Barta and Temple with polynomials for a Coulomb-plus-linear potential in a ball

(a) A particle in the unit ball, with ψ = 0 on the boundary, has H = −∇² + V with V = −1/r − 30r (ħ²/2m = 1). E₀ is its lowest energy. Enclose E₀.
(b) As in (a), with V = −2/r − 30r.

Bounds are rounded outwards (lower ones down, upper ones up), the second level without V is rounded down, and energy variances are rounded up. Gaps and percentages come from the rounded numbers as printed.

(a) The ground state has no node, so work among radial states. Here ∇²ψ = ψ″ + 2ψ′/r, with weight r².

If ψ > 0 inside, Barta's inequality gives E₀ ≥ inf U, where U = Hψ/ψ.

For ψ = (1 − r)(1 + r/2) = 1 − r/2 − r²/2, Hψ = 7/2 − 59r/2 + 15r² + 15r³, and
  (1 − r)(2 + r)(U + 23/2) = 30 − 141r/2 + 37r²/2 + 30r³ = (r − 7/10)²(48 + 30r) + (25/2)(r − 18/25)² ≥ 0
so E₀ ≥ −23/2 = −11.5.

Without V the second level of this sector is 4π² > 39. As for hydrogen, −(1/10)∇² − 1/r ≥ −(1/2)²/(1/10) = −5/2, which leaves 9/10 of the kinetic energy. As
  V + 1/r + 30 = 30 − 30r = 30(1 − r) ≥ 0
H's second level is E₁ ≥ 351/10 − 5/2 − 30 > 2 = ρ. If E₁ ≥ ρ, then (H − E₀)(H − ρ) ≥ 0, so a state of mean energy η < ρ and variance σ² gives Temple's bounds η − σ²/(ρ − η) ≤ E₀ ≤ η.

For ψ = 1 − 2r² + r³, (H + 8)ψ = −1/r + 20 − 40r − 17r² + 68r³ − 30r⁴. Averaging over the normalized measure, ⟨rⁿ⟩ = 3/(n + 3). Then
  ‖ψ‖² = ⟨1 − 4r² + 2r³ + 4r⁴ − 4r⁵ + r⁶⟩ = 1 − 12/5 + 1 + 12/7 − 3/2 + 1/3 = 31/210
  (ψ, (H + 8)ψ) = ⟨−1/r + 20 − 38r − 58r² + 168r³ − 36r⁴ − 153r⁵ + 128r⁶ − 30r⁷⟩ = −3/2 + 20 − 57/2 − 174/5 + 84 − 108/7 − 459/8 + 128/3 − 9 = 53/840
  ‖(H + 8)ψ‖² = ⟨1/r² − 40/r + 480 − 1566r + 784r² + 4140r³ − 6351r⁴ + 88r⁵ + 5644r⁶ − 4080r⁷ + 900r⁸⟩ = 3 − 60 + 480 − 2349/2 + 2352/5 + 2070 − 19053/7 + 33 + 5644/3 − 1224 + 2700/11 = 6539/2310
so η = −8 + (53/840)/(31/210) = −939/124 and σ² = (6539/2310)/(31/210) − (53/124)² < 19. Thus E₀ ≥ −939/124 − 19/(2 + 939/124) > −9.56.

So −9.56 ≤ E₀ ≤ −7.57, a gap of 19% of the kinetic energy (10.5). Numerically (uncertified) E₀ ≈ −8.199. On the same scale the lower bounds −11.50 and −9.56 miss it by 31% and 13%, and the upper by 6.0%.

(b) For ψ = (1 − r)(1 − r/20) = 1 − 21r/20 + r²/20, Hψ = 1/(10r) + 9/5 − 301r/10 + 63r²/2 − 3r³/2, and
  r(1 − r)(20 − r)(U + 89/6) = 2 + 998r/3 − 1827r²/2 + 3869r³/6 − 30r⁴ = (r − 3/4)²[r(3599/6 − 30r) + 25/8] + (31/128 − 5r/96) ≥ 0
so E₀ ≥ −89/6 > −14.84.

For ψ = (1 − r)(1 + r²) = 1 − r + r² − r³, Hψ = −4 − 20r + 32r² − 30r³ + 30r⁴, and
  (1 − r)(1 + r²)(U + 40/3) = 28/3 − 100r/3 + 136r²/3 − 130r³/3 + 30r⁴ = (r − 1/2)²[30(r − 2/9)² + 176/27] + (33/2)(r − 2/3)² ≥ 0
so E₀ ≥ −40/3 > −13.34.

As for hydrogen, −(1/5)∇² − 2/r ≥ −1²/(1/5) = −5, which leaves 4/5 of the kinetic energy. As
  V + 2/r + 30 = 30 − 30r = 30(1 − r) ≥ 0
H's second level is E₁ ≥ 156/5 − 5 − 30 > −4 = ρ.

For ψ = 1 − r, (H + 10)ψ = 12 − 40r + 30r². Averaging over the normalized measure, ⟨rⁿ⟩ = 3/(n + 3). Then
  ‖ψ‖² = ⟨1 − 2r + r²⟩ = 1 − 3/2 + 3/5 = 1/10
  (ψ, (H + 10)ψ) = ⟨12 − 52r + 70r² − 30r³⟩ = 12 − 39 + 42 − 15 = 0
  ‖(H + 10)ψ‖² = ⟨144 − 960r + 2320r² − 2400r³ + 900r⁴⟩ = 144 − 720 + 1392 − 1200 + 2700/7 = 12/7
so η = −10 and σ² = (12/7)/(1/10) = 120/7. Thus E₀ ≥ −10 − (120/7)/(−4 + 10) = −90/7 > −12.86.

So −12.86 ≤ E₀ ≤ −10.00, a gap of 28% of the kinetic energy (10.3). Numerically (uncertified) E₀ ≈ −10.376. On the same scale the lower bounds −14.84, −13.34 and −12.86 miss it by 43%, 29% and 24%, and the upper by 3.7%.